Weighted Anderson clusters for a spin-½ Heisenberg strip with four sites and one square per cell

Each cell n ∈ ℤ has spins aₙ, bₙ, cₙ and dₙ of length ½ (ħ = 1), and

H = Σₙ [aₙ·bₙ + cₙ·dₙ + aₙ·cₙ + bₙ·dₙ + cₙ·aₙ₊₁].

Bound the ground-state energy per cell, e, by sharing each coupling among its copies in a finite cluster, equally and then optimally.

Gaps and percentage ranges come from the printed, rounded bounds, and the ranges are rounded outwards (lower ends down, upper ends up).

If the translates of K add up to H, then e is at least K's lowest level. All bounds are verified and rounded outwards. On the consecutive sites a₁, b₁, c₁, d₁, a₂ (written a₁…a₂), equal shares give

K = a₁·b₁ + c₁·d₁ + a₁·c₁ + b₁·d₁ + c₁·a₂.

The sectors of K begin at −2.202 for total spin ½ (5 multiplets), −0.991 for 3/2 (4) and 1.25 for 5/2 (1). The lowest is a root of 64λ³ + 208λ² + 140λ − 17. So e ≥ −2.202.

On c₁…a₃, equal shares give

K = a₂·b₂ + (1/2) (c₁·d₁ + c₂·d₂ + c₁·a₂ + c₂·a₃) + a₂·c₂ + b₂·d₂.

The sectors of K begin at −2.2494 for total spin ½ (14 multiplets), −1.728 for 3/2 (14), −0.729 for 5/2 (6) and 1.25 for 7/2 (1). So e ≥ −2.250.

The lowest multiplet has ⟨c₁·d₁⟩ = −0.71 and ⟨c₂·d₂⟩ = −0.35; ⟨c₁·a₂⟩ = −0.16 and ⟨c₂·a₃⟩ = −0.28. To first order, moving part of a positive coupling to a copy with a higher mean raises the level. Optimizing and rounding gives

K = a₂·b₂ + 0.1 c₁·d₁ + 0.9 c₂·d₂ + a₂·c₂ + b₂·d₂ + 0.6 c₁·a₂ + 0.4 c₂·a₃.

The sectors of K begin at −2.152 for total spin ½, −1.995 for 3/2, −0.872 for 5/2 and 1.25 for 7/2. So e ≥ −2.152.

Matrix-product states of bond dimension χ give e ≤ −1.792 (χ = 2), −2.060 (χ = 4), −2.0911 (χ = 8) and −2.0914 (χ = 16 to 48). For 14 of the 33 clusters tried, picked by their results, the table has the lower bound with equal shares, that level's total spin, and the bound with optimized shares. A gap is the distance to −2.0914 as a fraction of |e| ≈ 2.0914.

cluster | spins | states | equal shares | total spin | gap | optimized | gap | time
a₁…a₂ | 5 | 32 | −2.202 | ½ | 5.3% | −2.202 | 5.3% | 0.01 s
b₁…c₂ | 6 | 64 | −2.188 | 1 | 4.6% | −2.188 | 4.6% | 0.01 s
c₁…a₃ | 7 | 128 | −2.250 | ½ | 7.6% | −2.152 | 2.9% | 0.04 s
a₁…d₂ | 8 | 256 | −2.194 | 0 | 4.9% | −2.148 | 2.7% | 0.06 s
a₁…a₃ | 9 | 512 | −2.154 | ½ | 3.0% | −2.112 | 0.98% | 0.09 s
b₁…b₃ | 9 | 512 | −2.250 | ½ | 7.6% | −2.139 | 2.3% | 0.08 s
c₁…c₃ | 9 | 512 | −2.263 | ½ | 8.2% | −2.120 | 1.4% | 0.09 s
d₁…d₃ | 9 | 512 | −2.194 | ½ | 4.9% | −2.148 | 2.7% | 0.1 s
d₁…a₄ | 10 | 1024 | −2.154 | degenerate | 3.0% | −2.112 | 0.98% | 0.1 s
a₁…c₃ | 11 | 2048 | −2.131 | ½ | 1.9% | −2.109 | 0.84% | 0.3 s
c₁…a₄ | 11 | 2048 | −2.197 | ½ | 5.0% | −2.107 | 0.75% | 0.2 s
a₁…d₃ | 12 | 4096 | −2.146 | 0 | 2.6% | −2.107 | 0.75% | 0.4 s
a₁…a₄ | 13 | 8192 | −2.134 | ½ | 2.0% | −2.0979 | 0.31% | 0.4 s
a₁…b₄ | 14 | 16384 | −2.175 | 0 | 4.0% | −2.0979 | 0.31% | 2 s

So −2.0979 ≤ e ≤ −2.0914. The lower bound comes from the row a₁…a₄, by a separate certificate that is not printed. Optimized, a₁…a₃ already beats the −2.131 of eleven spins with equal shares. The cluster d₁…d₃, which cuts c₁·d₁, b₁·d₁, c₁·a₂ on the left and c₃·a₄ on the right, leaves an optimized gap of 0.0566, which is 2.7 times the 0.0206 of a₁…a₃, which cuts c₀·a₁ on the left and a₃·b₃, a₃·c₃ on the right.

On a₁…a₄, the rounded shares below, listed from left to right, prove e ≥ −2.0980. This cluster's −2.0979 in the table above uses the shares before rounding. At the optimum, some state of the lowest level gives all copies of a term one mean. The means are uncertified.

term | copies' means at equal shares | new shares | common mean at the optimum | trial state
aₙ·bₙ | −0.50, −0.47, −0.45 | 0, 0.48, 0.52 | −0.462 | −0.470
cₙ·dₙ | −0.47, −0.46, −0.38 | 0.14, 0.55, 0.31 | −0.460 | −0.470
aₙ·cₙ | −0.47, −0.44, −0.37 | 0.07, 0.52, 0.41 | −0.442 | −0.447
bₙ·dₙ | −0.50, −0.50, −0.51 | 0.07, 0.51, 0.42 | −0.506 | −0.501
cₙ·aₙ₊₁ | −0.20, −0.24, −0.45 | 0.31, 0.52, 0.17 | −0.228 | −0.203

The classical energy is −1.25, so fluctuations deepen it by 67.3 to 67.9%. Linear spin-wave theory gives −1.9624, above [−2.0979, −2.0914].

With coupling J on cₙ·aₙ₊₁, the cluster c₁…a₃ has these rounded best shares. The upper bounds use χ ≤ 16.

J | equal-share bound | shares of cₙ·dₙ | cₙ·aₙ₊₁ | e ≥ | e ≤
0.25 | −2.157 | 0, 1 | 0.125, 0.125 | −2.0096 | −2.00489
0.5 | −2.173 | 0, 1 | 0.25, 0.25 | −2.041 | −2.020
1.5 | −2.405 | 0.25, 0.75 | 1, 0.5 | −2.350 | −2.231
2 | −2.642 | 0.4, 0.6 | 1.4, 0.6 | −2.608 | −2.499